Free energy of a spin-1 Heisenberg cluster of six sites

Quantum spins a, b, c, d, e, f of size 1 have H = ΣJ S·S′ = a·b + a·e + a·f + b·c + c·d + c·f + 2 (a·c + b·f + d·e). With ħ and Boltzmann's constant 1, bound F = −T ln Z at T = 2.

Bounds are rounded outwards (lower ones down, upper ones up), and the gaps between them come from the printed numbers.

There are 3⁶ = 729 states. With X = S(S + 1) = 2, the means mₙ of Hⁿ over them are m₁ = 0, m₂ = ΣJ²XX′/3 = (6×2² + 3×4×2²)/3 = 24 and, with four triangles, abc, abf, acf and bcf, m₃ = (2/3)ΣΠ(JX) − ΣJ³XX′/6 = (2/3)(4×16) − 120/6 = 68/3. Exact integer traces give the next ones as 14512/9, 93700/27, 4252544/27, 38703532/81.

Adding angular momenta, a·(b + e + f) ≥ −4, 2 a·c ≥ −4, c·(b + d + f) ≥ −4, 2 b·f ≥ −4 and 2 d·e ≥ −4, so H ≥ −20. Parallel spins give the ceiling 12.

Z/729 is the mean over the spectrum of φ(x) = exp(−(1/2)x), whose derivatives alternate in sign. A Gauss, Radau or Lobatto rule replaces the spectrum by a few weighted nodes with the same first K moments. It fixes none, one or both of those two ends as nodes, and the others are the roots of an orthogonal polynomial. By Hermite's remainder it overestimates Z if it has a node at −20, and otherwise underestimates it.
K = 2: Radau gives (3/53) φ(−20) + (50/53) φ(6/5) ≈ 1246.8 + 0.5, so F ≥ −27.441.
   Radau gives (6/7) φ(−2) + (1/7) φ(12) ≈ 2.330 + 0.0004, so F ≤ −14.875.
K = 3: Lobatto gives 0.019852 φ(−20) + 0.8746 φ(−161/162) + 0.1055 φ(12) ≈ 437.27 + 1.44 + 0.0003, so F ≥ −25.352.
   Gauss, from the roots of 18x² − 17x − 432, gives 0.54797 φ(−4.4495) + 0.4520 φ(5.394) ≈ 5.069 + 0.030, so F ≤ −16.441.
K = 4: Radau, from the roots of 5331x² − 16454x − 114241, gives 0.0058379 φ(−20) + 0.64232 φ(−3.336) + 0.35184 φ(6.423) ≈ 128.6 + 3.4 + 0.01, so F ≥ −22.950.
   Radau, from the roots of 1467x² + 5466x − 21505, gives 0.34176 φ(−6.1209) + 0.6046 φ(2.395) + 0.05367 φ(12) ≈ 7.292 + 0.183 + 0.0001, so F ≤ −17.206.
K = 5: Lobatto, from the roots of 315675x² + 587814x − 5212283, gives 0.002031 φ(−20) + 0.4303 φ(−5.100) + 0.5224 φ(3.238) + 0.04528 φ(12) ≈ 44.74 + 5.51 + 0.10 + 0.0001, so F ≥ −21.022.
   Gauss, from the roots of x³ − 1.3827x² − 65.879x + 10.518, gives 0.20232 φ(−7.5398) + 0.63514 φ(0.1592) + 0.16254 φ(8.763) ≈ 8.776 + 0.587 + 0.002, so F ≤ −17.657.
K = 6: Radau, from the roots of x³ − 3.898x² − 58.12x + 64.42, gives 0.0007760 φ(−20) + 0.2773 φ(−6.524) + 0.5940 φ(1.054) + 0.1279 φ(9.368) ≈ 17.09 + 7.24 + 0.35 + 0.001, so F ≥ −19.596.
   Radau, from the roots of x³ + 5.2957x² − 40.996x − 87.381, gives 0.11211 φ(−8.8204) + 0.55376 φ(−1.845) + 0.30149 φ(5.370) + 0.032639 φ(12) ≈ 9.23 + 1.39 + 0.02 + 8×10⁻⁵, so F ≤ −17.912.

Twenty traces took 0.4 s. Gaps are relative to −T ln 729 − F, which is 4.91 at the last row's midpoint, and some odd K are skipped.
K | F ≥ | F ≤ | gap
6 | −19.596 | −17.912 | 34%
7 | −18.642 | −18.014 | 13%
8 | −18.285 | −18.065 | 4.5%
9 | −18.140 | −18.080 | 1.2%
10 | −18.104 | −18.086 | 0.37%
12 | −18.08976 | −18.08879 | 0.020%
14 | −18.088968 | −18.088924 | 0.00090%
16 | −18.0889328 | −18.0889312 | 3.3×10⁻⁵%
For the lower bound at K = 6, the bond-by-bond floor −24 gives −20.963, and the floor −13.30 from a certified diagonalization gives −18.381.

The susceptibility has χT = tr M²e^(−H/T)/Z, with M = ΣSᶻ. The same rules bound that trace, on the spectrum weighted by M², and it is divided by the opposite bound on Z. The mean of M² over all states is ΣX/3 = 4, that of M²H is (2/9)ΣJXX′ = 32/3, and higher powers of H give 3400/27, 23600/27, 849416/81, 23596112/243. With K = 12:
T | F ≥ | F ≤ | χT ≥ | χT ≤
8 | −54.169 | −54.168 | 2.886 | 2.887
4 | −29.099 | −29.098 | 2.123 | 2.124
2 | −18.090 | −18.088 | 1.211 | 1.214
1 | −14.66 | −14.26 | 0.33 | 0.93
1/2 | −16.86 | −13.13 | 7×10⁻⁵ | no useful bound